Bounds on the magnetization curve of the spin-1 Heisenberg antiferromagnet on the frustrated bilayer square lattice, J = (1/2, 1, 1/2)

Spins 1 sit on the infinite frustrated bilayer square lattice. Its 2D cell has two sites (A1, A2), and A1(1,0) is A1 shifted by (1,0) cells. Each cell's nine bonds form three symmetry classes:
class 1, J₁ = 1/2: A1–A1(1,0), A1–A1(0,1), A2–A2(1,0), A2–A2(0,1) (in a layer, making separate nets)
class 2, J₂ = 1: A1–A2 (rungs, making dimers)
class 3, J₃ = 1/2: A1–A2(1,0), A1–A2(−1,0), A1–A2(0,1), A1–A2(0,−1) (diagonals between the layers, making separate nets)
H = Σ J Sᵢ·Sⱼ − h Σ Sᶻᵢ counts each bond once, with ħ = 1. Bound the ground-state energy per site e at every h ≥ 0, and the field h* at which all spins become polarized.

Decimal bounds and ranges are rounded outwards (lower ends down, upper ends up). Gaps come from the rounded bounds.

Let c₁, c₂, c₃ be the mean of ⟨S·S⟩ over each class, and m that of ⟨Sᶻ⟩. Then e = c₁ + (1/2)c₂ + c₃ − hm. A piece with total spin T has Tᶻ ≤ T, so any rising line under its levels, plotted against T, is an operator inequality in Tᶻ. Averaged over the piece's symmetry copies, it holds for these means in any state. S₁, S₂, … are a piece's spins as listed, and a sum of spins shares its letter with its quantum number.

The bond A1–A1(1,0) has levels −2, −1, 1 at T = 0, 1, 2, so c₁ ≥ max[−2, 2m − 2, 4m − 3].
The bond A1–A2 likewise gives c₂ ≥ max[−2, 2m − 2, 4m − 3].
The bond A1–A2(1,0) likewise gives c₃ ≥ max[−2, 2m − 2, 4m − 3].
(a) On the tetrahedron {A1, A2, A1(1,0), A2(1,0)}, T = S₁+S₂+S₃+S₄ gives S₁·S₂ + S₁·S₃ + S₁·S₄ + S₂·S₃ + S₂·S₄ + S₃·S₄ = (1/2)T(T+1) − 4. Its lowest level for each T is −4, −3, −1, 2, 6 at T = 0, 1, 2, 3, 4, and Tᶻ averages to 4m. So
  2c₁ + 2c₂ + 2c₃ ≥ max[−4, 4m − 4, 8m − 5, 12m − 7, 16m − 10].
(b) On the eight-arm star {A1, A1(1,0), A1(−1,0), A1(0,1), A1(0,−1), A2(1,0), A2(−1,0), A2(0,1), A2(0,−1)}, K = S₂+…+S₉ and T = S₁+K give S₁·K = (1/2)T(T+1) − (1/2)K(K+1) − 1. Its lowest level for each T is −2, −3, −4, −5, −6, −7, −8, −9, −1, 8 at T = 0, 1, 2, 3, 4, 5, 6, 7, 8, 9, and Tᶻ averages to 9m. So
  4c₁ + 4c₃ ≥ max[−9, 72m − 65, 81m − 73].

Minimizing e under these, with c₁ ≤ 1, c₂ ≤ 1, c₃ ≤ 1 and |m| ≤ 1, gives a broken line:
h | optimal c₁, c₂, c₃ | optimal m | e ≥
0 to 1 | −1/4, 1/4, −2 | 0 | −17/8
1 to 2 | −3/4, 3/4, −3/2 | 1/4 | −15/8 − (1/4)h
2 to 4 | −7/8, 1, −11/8 | 5/16 | −7/4 − (5/16)h
4 to 6 | −1/2, 1, −1 | 1/2 | −1 − (1/2)h
6 to 8 | 0, 1, 0 | 3/4 | 1/2 − (3/4)h
above 8 | 1, 1, 1 | 1 | 5/2 − h
As e is concave in h, and its slope is at least −1, only the corners need proof, each by a positive combination of the inequalities. For example:
  h = 0: e = (1/2)(c₁ + c₂ + c₃) + (1/2)(c₁ + c₃) ≥ −1 − 9/8 = −17/8
  h = 4: e = (1/2)(−c₂) + (c₁ + c₂ + c₃ − 4m) ≥ −1/2 − 5/2 = −3
  h = 8: e = (1/2)(c₁ − 4m) + (1/2)(c₃ − 4m) + (1/2)(c₁ + c₂ + c₃ − 8m) ≥ −3/2 − 3/2 − 5/2 = −11/2

Trial states give upper bounds. In the cone state the spins have azimuth 0° at A1, 0° at A2, advancing by 180° and 180° per cell along the axes, and one polar angle θ. So e ≤ −(3/2) sin²θ + (5/2) cos²θ − h cos θ, which is least at cos θ = (1/8)h, up to 1.
State 1 has all spins up: c₁ = 1, c₂ = 1, c₃ = 1 and m = 1, so e ≤ 5/2 − h.

The pieces are added one at a time below. Gaps are relative to 1.500, the size of the trial energy at h = 0. The last column is what the inequalities allow once e is at most the trial energy, before that is rounded.
h | e ≥ from bonds | with (a) | with (b) | e ≤ | gap | m over its saturated value
0 | −5.000 | −2.500 | −2.125 | −1.500 (cone) | 42% | ≤ 0.38
2 | −5.000 | −2.500 | −2.375 | −1.750 (cone) | 42% | ≤ 0.57
4 | −5.000 | −3.000 | −3.000 | −2.500 (cone) | 33% | 0.12 to 0.75
6 | −5.500 | −4.000 | −4.000 | −3.750 (cone) | 17% | 0.37 to 0.88

Above h = 8 the lower bound equals the polarized state's energy, so h* ≤ 8. The cone is lower than that state up to h = 8. So h* = 8 exactly.